Casimir bounds for Cu₉Ni as a trivalent cage of 3 triangles, 3 pentagons and 1 hexagon

Sites 1, 2, 3, 4, 6…10 are Cu²⁺ (s = 1/2); site 5 is Ni²⁺ (s = 1). H = Σ J Sᵢ·Sⱼ over 15 bonds (model values, cm⁻¹):
J = 100 on 1–6, 6–7
J = 40 on 1–2, 1–7, 2–3, 2–4, 3–4, 3–10, 7–8, 8–9, 8–10, 9–10
J = 20 on 4–5, 5–6, 5–9
Bound E₀, the lowest of its 1536 energies, by splitting H into solvable pieces.

Bounds are rounded outwards (lower ones down, upper ones up). Gaps, the slack and its shares come from the printed numbers.

If H is a sum of pieces, E₀ is at least the sum of their lowest eigenvalues. S(A) sums the spins on the sites A, so S(A)² = Σ s(s+1) + 2Σ Sᵢ·Sⱼ. Two such spins of sizes a and b, coupled to c (written a ⊗ b → c), have S(A)·S(B) = [c(c+1) − a(a+1) − b(b+1)]/2. Images are under (1 7)(2 8)(3 10)(4 9).

Minimizing each bond, E₀ ≥ −10×40×(1/2)×(1/2 + 1) − 2×100×(1/2)×(1/2 + 1) − 3×20×(1/2)×(1 + 1) = −510. That would need S₁·S(2,6,7) = −3×0.75 = −2.25, below its minimum −1.25.

A star is a site with some of its neighbours. A linear program shares the couplings among stars:
  20 S₁·S(2,6,7) ≥ −20×(1/2)×(3/2 + 1) = −25; likewise S₇·S(1,6,8)
  20 S₂·S(1,3,4) ≥ −20×(1/2)×(3/2 + 1) = −25; likewise S₈·S(7,9,10)
  20 S₃·S(2,4,10) ≥ −20×(1/2)×(3/2 + 1) = −25; likewise S₁₀·S(3,8,9)
  20 S₄·S(2,3,5) ≥ −20×(1/2)×(2 + 1) = −30; likewise S₉·S(5,8,10)
  20 S₆·S(1,5,7) ≥ −20×(1/2)×(2 + 1) = −30
  60 S₆·S(1,7) ≥ −60×(1/2)×(1 + 1) = −60
Pairs in several pieces get their full J: 2×20 = 40 on 1–2, 1–7, 2–3, 2–4, 3–4, 3–10; 60 + 2×20 = 100 on 1–6 (and pairs equivalent by symmetry). So E₀ ≥ −2×25 − 2×25 − 2×25 − 2×30 − 30 − 60 = −300. No weights do better: ⟨Sᵢ·Sⱼ⟩ = −0.5 on 1–2, 1–6, 4–5, 5–6, 5–9, 6–7, 7–8; −0.25 on 1–7, 3–10; −0.375 on 2–3, 2–4, 8–9, 8–10; −0.625 on 3–4, 9–10 obeys all such inequalities at this energy. But it makes S(2,3,4)² = 2.25 + 2×(−2×0.375 − 0.625) = −0.5, below its minimum 0.75.

Adding triangles:
  20 S₄·S(2,3,5) ≥ −20×(1/2)×(2 + 1) = −30; likewise S₉·S(5,8,10)
  20 S₆·S(1,5,7) ≥ −20×(1/2)×(2 + 1) = −30
  40 S₁·S(2,6) ≥ −40×(1/2)×(1 + 1) = −40; likewise S₇·S(6,8)
  20 S(1,6,7)² ≥ 20×(1/2)×(3/2) = 15
  10 S(2,3,4)² ≥ 10×(1/2)×(3/2) = 7.5; likewise S(8,9,10)²
  20 S₃·S(2,10) ≥ −20×(1/2)×(1 + 1) = −20; likewise S₁₀·S(3,8)
Pairs in several pieces get their full J: 2×40 + 20 = 100 on 1–6; 2×20 = 40 on 2–3, 2–4, 3–4, 3–10 (and pairs equivalent by symmetry). Subtract the squares' s(s+1) terms, 120×0.75 = 90. So E₀ ≥ −2×30 − 30 − 2×40 + 15 + 2×7.5 − 2×20 − 90 = −270.

Any state's mean energy bounds E₀ from above. A collinear state with 2, 3, 5, 6, 8 down frustrates 1–7, 2–3, 5–6, 9–10 and gives −2×25 − 9×10 + 4×10 = −100. In a coupled state Sᵢ acts as gᵢS(A) (projection theorem), with g = 1 at first. Joining A to B adds the energy K times the product S(A)·S(B), where K = Σ J gᵢgⱼ over the bonds between them:
  Align S(1,7) to 1: g = 1/2, inner bonds 40×0.25 = 10.
  Align S(2,10) to 1: g = 1/2.
  S(1,7) with S₆, 1 ⊗ 1/2 → 1/2: product (0.75 − 2 − 0.75)/2 = −1, K = 2×100×(1/2) = 100, energy −100; g scales by (2 − 1)/0.75 = 4/3 and −1/3.
  S(1,6,7) with S₉, 1/2 ⊗ 1/2 → 1: product (2 − 0.75 − 0.75)/2 = 0.25, K = 0, energy 0; g scales by 1/2 and 1/2.
  S(1,6,7,9) with S₈, 1 ⊗ 1/2 → 1/2: product (0.75 − 2 − 0.75)/2 = −1, K = 40×(1/3) + 40×(1/2) = 100/3, energy −100/3; g scales by (2 − 1)/0.75 = 4/3 and −1/3.
  S(2,10) with S₃, 1 ⊗ 1/2 → 1/2: product (0.75 − 2 − 0.75)/2 = −1, K = 2×40×(1/2) = 40, energy −40; g scales by (2 − 1)/0.75 = 4/3 and −1/3.
  S(2,3,10) with S₅, 1/2 ⊗ 1 → 3/2: product (3.75 − 0.75 − 2)/2 = 0.5, K = 0, energy 0; g scales by (0.75 + 0.5)/3.75 = 1/3 and 2/3.
  S(2,3,5,10) with S₄, 3/2 ⊗ 1/2 → 1: product (2 − 3.75 − 0.75)/2 = −1.25, K = 40×(2/9) + 40×(−1/9) + 20×(2/3) = 160/9, energy −200/9; g scales by (3.75 − 1.25)/2 = 5/4 and −1/4.
  S(1,6,7,8,9) with S(2,3,4,5,10), 1/2 ⊗ 1 → 1/2: product (0.75 − 0.75 − 2)/2 = −1, K = 40×(5/18)×(4/9) + 20×(−2/9)×(5/6) + 40×(−1/3)×(5/18) + 20×(2/3)×(5/6) + 40×(5/18)×(2/3) = 1300/81, energy −1300/81.
So E₀ ≤ 10 − 100 − 100/3 − 40 − 200/9 − 1300/81 = −16330/81, with S = 1/2.

method | certified E₀ | relative gap to −218.49
15 bonds | ≥ −510.00 | 133%
+ 40 stars | ≥ −300.00 | 37%
+ 3 triangles | ≥ −270.00 | 24%
+ mixtures of S(A)², S(B)², S(A)·S(B) (0.6 s) | ≥ −240.10 | 9.9%
SDP, ⟨O†O⟩ ≥ 0 for O linear in the spins (25 moments, <0.1 s) | ≥ −328.90 | 51%
SDP, O quadratic (371 moments, 0.2 s) | ≥ −222.33 | 1.8%
collinear | ≤ −100.00 | 54%
coupled | ≤ −201.60 | 7.7%
diagonalization (blocks ≤ 117, <0.1 s) | −218.50 to −218.49 | 0

Uncertified ⟨Sᵢ·Sⱼ⟩, averaged over images, in the ground state (coupled state in brackets): −0.393 (−0.228) on 1–2, −0.480 (−0.500) on 1–6, 0.217 (0.250) on 1–7, −0.115 (−0.204) on 2–3, −0.364 (−0.389) on 2–4, −0.102 (−0.023) on 3–4, −0.644 (−0.500) on 3–10, −0.712 (−0.694) on 4–5, 0.053 (0.185) on 5–6. The last split's slack, −218.49 + 270 = 51.51, divides among its pieces by how far their means in that state (from unrounded correlations) exceed their minima:
piece | mean | minimum | share with images
20 S₄·S(2,3,5) | −23.6 | −30 | 25%
20 S₆·S(1,5,7) | −18.1 | −30 | 23%
40 S₁·S(2,6) | −34.9 | −40 | 20%
20 S₃·S(2,10) | −15.2 | −20 | 19%
10 S(2,3,4)² | 10.9 | 7.5 | 13%
20 S(1,6,7)² | 15.25 | 15 | <0.5%

Diagonalization finds S = 1/2 for the ground state. It puts other total spins, led by 3/2, above −197.22, so at least 21.27 cm⁻¹ higher.